Extinction rate of a population with infection, infection at distance 2, drift and pair annihilation

Each site of an infinite chain is empty (0) or holds a particle (1). Strings of adjacent sites change as follows, with * for any site, which stays as it is:
1 → 0 at rate 1
10 → 11 and 01 → 11 at rate 0.25 each
1*0 → 1*1 and 0*1 → 1*1 at rate 0.25 each
01 → 10 at rate 0.5
11 → 00 at rate 1.5
Bound the gap α above the empty state: the supremum of the rates at which the mean particle number decays exponentially from every finite start.

Bounds are rounded outwards (lower ones down, upper ones up). The percentage width comes from the printed bounds.

Let [w] count the occurrences of a pattern w, with * for any site, and let a prime denote the expected rate of change. Empty sites can be eliminated, as in [10] = [1] − [11]. Then
[1]′ = −3.5[11] − 0.5[1*1]
[11]′ = 0.5[1] − 4[11] + [1*1] − 4[111] + 0.5[1**1] − 0.25[1*11] − 0.25[11*1]
[1*1]′ = 0.5[1] + [11] − 3.5[1*1] − 3.5[111] + [1**1] − 2.25[1*11] − 1.25[11*1] + 0.5[1***1] − 0.5[1*1*1]
[111]′ = [11] + 0.5[1*1] − 8[111] + 0.5[1*11] + [11*1] − 4[1111] + 0.25[1**11] − 0.25[1*111] + 0.25[11**1] − 0.25[111*1]

Lower bounds. These equations need not close. It is enough to find a combination F, at least a multiple of the particle number, with F′ ≤ −γF in every finite configuration; then α ≥ γ.
- F = [1] has F′ = −3.5[11] − 0.5[1*1]. On the configurations 1, 11, 101, 111, 1001, 1011, 1101, 1111, −F′/F is 0, 1.75, 0.25, 2.50, 0, 1.33, 1.33, 2.88. In general −F′ = 3.5[11] + 0.5[101] + 0.5[111] ≥ 0, which does not show decay.
- F = 12[1] − 7[11] = 5[1] + 7[01] has F′ = −3.5[1] − 14[11] − 13[1*1] + 28[111] − 3.5[1**1] + 1.75[1*11] + 1.75[11*1]. On the configurations 1, 11, 101, 111, 1001, 1011, 1101, 1111, −F′/F is 0.29, 1.24, 0.83, 1.07, 0.44, 1.35, 1.35, 0.96. In general −F′ − 0.29F = 0.02[1] + 1.03[11] + 15[011] + 13[101] + 3.5[1001] + 1.75[1011] + 1.75[1101] ≥ 0, so α ≥ 0.29.
- F = 20[1] − 18[11] − 3[1*1] + 10[111] = 9[1] + [01] + 3[001] + 7[010] has F′ = −10.5[1] + 9[11] − 12.5[1*1] + 2.5[111] − 12[1**1] + 16.25[1*11] + 18.25[11*1] − 40[1111] − 1.5[1***1] + 2.5[1**11] + 1.5[1*1*1] − 2.5[1*111] + 2.5[11**1] − 2.5[111*1]. On the configurations 1, 11, 101, 111, 1001, 1011, 1101, 1111, −F′/F is 0.53, 0.55, 0.91, 0.76, 0.83, 0.79, 0.74, 1.31. In general −F′ − 0.52F = 0.1[1] + 0.36[11] + 0.06[101] + 6.36[111] + 6.25[0101] + 10[1001] + 7.75[1010] + 17.5[1111] + [01001] + 3.5[01011] + 1.5[10001] + [10010] ≥ 0, so α ≥ 0.52.

Upper bounds. Ending the process once its particles span more than 3 sites only speeds the decay. The shapes 1, 11, 101, 111 then have the generator G = [[−2,0.5,0.5,0], [2,−5.5,0.5,1], [2,0.5,−4.5,0.5], [3,2,1,−8]]. The vector f = (18, 13, 15, 14) has −Gf = (22, 14, 18, 17) ≤ 1.23f, so α ≤ 1.23. Widths 2, 4, 6, 9, 12 with f optimized give 1.74, 1.02, 0.817, 0.729, 0.7064 (the last in 5 s).

An F with F′ ≥ −γF likewise gives α ≤ γ. Linear programs over the patterns up to each length, verified in integers, give:
length | α ≥ | α ≤ | seconds
1 | none | 4.00 | 0.1
2 | 0.298 | 2.14 | 0.2
3 | 0.546 | 1.28 | 0.1
4 | 0.659 | 0.963 | 0.2
5 | 0.687 | 0.836 | 0.3
6 | 0.694 | 0.774 | 0.6
8 | 0.6980 | 0.726 | 11

So 0.6980 ≤ α ≤ 0.7064, a width of 1.2% of the upper bound. Of the lengths tried, 2 is the first to prove exponential extinction.